A one-dimensional cluster A₂B₂C with contact forces

The real line holds two bosons A of mass 1, two bosons B of mass 9 and one particle C of mass 1. H = Σpᵢ²/2mᵢ + Σgᵢⱼδ(xᵢ − xⱼ) over ten pairs (ħ = 1), where g(AA) = 1, g(AB) = 0, g(AC) = −3, g(BB) = 0 and g(BC) = −1. Is A₂B₂C stable, and where is the bottom E of its spectrum?

Decimal bounds, including those on the margin of stability, are rounded outwards (lower ones down, upper ones up). Percentages come from the printed bounds.

A pair of reduced mass μ has the cusp exp(−κ|x|), with κ = −μg: κ(AA) = −1 × 1/2 = −1/2, κ(AB) = 0 × 9/10 = 0, κ(AC) = 3 × 1/2 = 3/2, κ(BB) = 0 × 9/2 = 0 and κ(BC) = 1 × 9/10 = 9/10. So AC is bound at −½ × 3/2 × 3 = −9/4 and BC is bound at −½ × 9/10 × 1 = −9/20.

Hall–Post: the internal kinetic energy is the sum of the pairs' relative ones with weights (mᵢ + mⱼ)/21, and each weight divides that pair's energy. Dropping the AA repulsion leaves E ≥ −2 × (9/4)/(2/21) − 2 × (9/20)/(10/21) = −2457/50 = −49.1400.

Barta: E is at least the least Hψ/ψ of any positive ψ. The product ψ of the ten cusps cancels every δ, and decays in each gap at the rate a = Σκ of the pairs spanning it. With vᵢ = −∂ᵢ ln ψ/mᵢ, the 16 orderings up to reflection have
ordering | a | v | Hψ/ψ = −Σ½mv² | probability, rounded to sum to 1
AABBC | 1, 3, 39/10, 24/5 | −1, −2, −1/10, −1/10, 24/5 | −1411/100 | 0.0087
AABCB | 1, 3, 39/10, 9/10 | −1, −2, −1/10, 3, 1/10 | −709/100 | 0.0462
AACBB | 1, 3, 9/5, 9/10 | −1, −2, 6/5, 1/10, 1/10 | −331/100 | 0.1000
ABABC | 1, 19/10, 39/10, 24/5 | −1, −1/10, −2, −1/10, 24/5 | −1411/100 | 0.0137
ABACB | 1, 19/10, 39/10, 9/10 | −1, −1/10, −2, 3, 1/10 | −709/100 | 0.0729
ABBAC | 1, 19/10, 14/5, 24/5 | −1, −1/10, −1/10, −2, 24/5 | −1411/100 | 0.0190
ABBCA | 1, 19/10, 14/5, 1 | −1, −1/10, −1/10, 9/5, 1 | −271/100 | 0.0913
ABCAB | 1, 19/10, 19/10, 9/10 | −1, −1/10, 0, 1, 1/10 | −109/100 | 0.1496
ABCBA | 1, 19/10, 19/10, 1 | −1, −1/10, 0, 1/10, 1 | −109/100 | 0.0673
ACABB | 1, 14/5, 9/5, 9/10 | −1, −9/5, 1, 1/10, 1/10 | −271/100 | 0.1071
ACBAB | 1, 14/5, 19/10, 9/10 | −1, −9/5, 1/10, 1, 1/10 | −271/100 | 0.1015
BAABC | 9/10, 19/10, 39/10, 24/5 | −1/10, −1, −2, −1/10, 24/5 | −1411/100 | 0.0152
BAACB | 9/10, 19/10, 39/10, 9/10 | −1/10, −1, −2, 3, 1/10 | −709/100 | 0.0810
BABAC | 9/10, 19/10, 14/5, 24/5 | −1/10, −1, −1/10, −2, 24/5 | −1411/100 | 0.0211
BACAB | 9/10, 19/10, 19/10, 9/10 | −1/10, −1, 0, 1, 1/10 | −109/100 | 0.0831
BBAAC | 9/10, 9/5, 14/5, 24/5 | −1/10, −1/10, −1, −2, 24/5 | −1411/100 | 0.0223
The least value, in AABBC, ABABC, ABBAC, BAABC, BABAC and BBAAC, proves E ≥ −1411/100 = −14.1100. The probabilities go as 1/Πa, halved for ABCBA and BACAB with no separate mirror image, and averaging with their unrounded values gives E ≤ −43/10 = −4.3000.

The v need not be a gradient. Squaring ∂ᵢ + mᵢvᵢ proves E ≥ −max Σ½mv² whenever the separation speeds of two neighbours, before and after their exchange, add up to at least −2g: −2 for AA, 0 for AB, 6 for AC, 0 for BB and 2 for BC. The optimum rounds to this, with v reversed and negated in mirror images.
ordering | v | Σ½mv²
AABBC | −0.26, −1.26, −0.09, −0.09, 3.24 | 6.1493
AABCB | −1.19, −2.19, −0.3, 1.81, 0.48 | 6.18595
AACBB | −1.81, −2.81, 0.35, 0.24, 0.24 | 6.16575
ABABC | −0.5, −0.13, −1.3, −0.02, 3.2 | 6.16785
ABACB | −1.3, −0.29, −2.18, 1.71, 0.49 | 6.14215
ABBAC | −0.48, −0.08, −0.08, −1.36, 3.18 | 6.1538
ABBCA | −1.26, −0.17, −0.17, 1.41, 2.87 | 6.1664
ABCAB | −2.06, −0.44, 0.05, 2.16, 0.43 | 6.1591
ABCBA | −2.15, −0.42, 0, 0.42, 2.15 | 6.2101
ACABB | −2.8, −1.43, 1.41, 0.16, 0.16 | 6.1669
ACBAB | −2.81, −1.43, 0.08, 1.33, 0.24 | 6.14295
BAABC | −0.11, −0.48, −1.48, −0.03, 3.13 | 6.16735
BAACB | −0.27, −1.28, −2.28, 1.64, 0.48 | 6.12805
BABAC | −0.09, −0.49, −0.03, −1.48, 3.14 | 6.18555
BACAB | −0.46, −2.08, 0, 2.08, 0.46 | 6.2308
BBAAC | −0.06, −0.06, −0.52, −1.52, 3.11 | 6.15885
In ABBCA, for instance, AB has 1.09 − 1.09 = 0 with BABCA, BB has 2 × 0 = 0, BC has 1.58 + 0.42 = 2 with ABCBA and CA has 1.46 + 4.54 = 6 with ABBAC. Hence E ≥ −6.2308.

For an upper bound, let the rate in a gap depend freely on the two groups that it separates: a = 1.8 for A–AB₂C, 2.2 for B–A₂BC, 3.8 for C–A₂B₂, 3.7 for A₂–B₂C, 3.4 for AB–ABC, 3.2 for AC–AB₂, 2.7 for B₂–A₂C and 4.7 for BC–A₂B.
ordering | probability | v | Σ½mv² | contacts Σga
AABBC | 0.0327 | −1.8, −1.9, −1/9, 0.1, 3.8 | 10.75 | 1.8 − 3.8 = −2
AABCB | 0.0566 | −1.8, −1.9, −1/9, 2.5, 11/45 | 6.874 | 1.8 − 4.7 − 2.2 = −5.1
AACBB | 0.0984 | −1.8, −1.9, 1, 1/18, 11/45 | 4.208 | 1.8 − 11.1 − 2.7 = −12
ABABC | 0.0356 | −1.8, −8/45, −1.3, 0.1, 3.8 | 9.872 | −3.8
ABACB | 0.0615 | −1.8, −8/45, −1.3, 2.5, 11/45 | 6.001 | −14.1 − 2.2 = −16.3
ABBAC | 0.0523 | −1.8, −8/45, 1/45, −0.6, 3.8 | 9.164 | −11.4
ABBCA | 0.1105 | −1.8, −8/45, 1/45, 1.4, 1.8 | 4.364 | −3.2 − 5.4 = −8.6
ABCAB | 0.0851 | −1.8, −8/45, 0, 1.2, 11/45 | 2.751 | −3.4 − 10.2 = −13.6
ABCBA | 0.0520 | −1.8, −8/45, 0, 8/45, 1.8 | 3.524 | −3.4 − 3.4 = −6.8
ACABB | 0.1138 | −1.8, −1.4, 0.5, 1/18, 11/45 | 3.008 | −5.4 − 9.6 = −15
ACBAB | 0.0904 | −1.8, −1.4, −1/45, 1.2, 11/45 | 3.591 | −5.4 − 3.2 = −8.6
BAABC | 0.0292 | −11/45, −1.2, −1.3, 0.1, 3.8 | 9.099 | 3.4 − 3.8 = −0.4
BAACB | 0.0504 | −11/45, −1.2, −1.3, 2.5, 11/45 | 5.228 | 3.4 − 14.1 − 2.2 = −12.9
BABAC | 0.0428 | −11/45, −1.2, 1/45, −0.6, 3.8 | 8.391 | −11.4
BACAB | 0.0348 | −11/45, −1.2, 0, 1.2, 11/45 | 1.978 | −10.2 − 10.2 = −20.4
BBAAC | 0.0539 | −11/45, −1/18, −0.5, −0.6, 3.8 | 7.808 | 3.2 − 11.4 = −8.2
The unrounded entries give E ≤ −5.2174, and sums of 3, 8 and 24 such functions, with identical particles told apart and then symmetrized, give −5.3257, −5.3887 and −5.4626 (3.0 s).

Against E ≤ −5.4626, relative gaps are 800% for Hall–Post, 158% for Barta and 13% for the unrounded v, whose bound is −6.1641 (30 ms). Dropping the AA repulsion lowers that to −6.825. Uncertified, the optimum's multipliers (and the trial state) give probability 0.119 (0.119) to ABBCA, 0.085 (0.101) to ACABB and 0.078 (0.092) to AACBB, the trial state's three likeliest orderings, while ⟨δ⟩ is 0.49 (0.70) for AA, 0.75 (0.93) for AB, 1.57 (1.48) for AC, 0.96 (1.26) for BB and 1.69 (1.38) for BC.

The same bound on the fragments gives thresholds of at least −5.0618 for B + A₂BC, at least −4.2122 for B₂ + A₂C, at least −3.9431 for A + AB₂C, at least −2.9474 for AB + ABC, −9/4 for AC + AB₂, at least −1.2536 for A₂ + B₂C, −9/20 for BC + A₂B and 0 for C + A₂B₂. So A₂B₂C is stable, by at least 0.4008, or about 7.3% of |E|.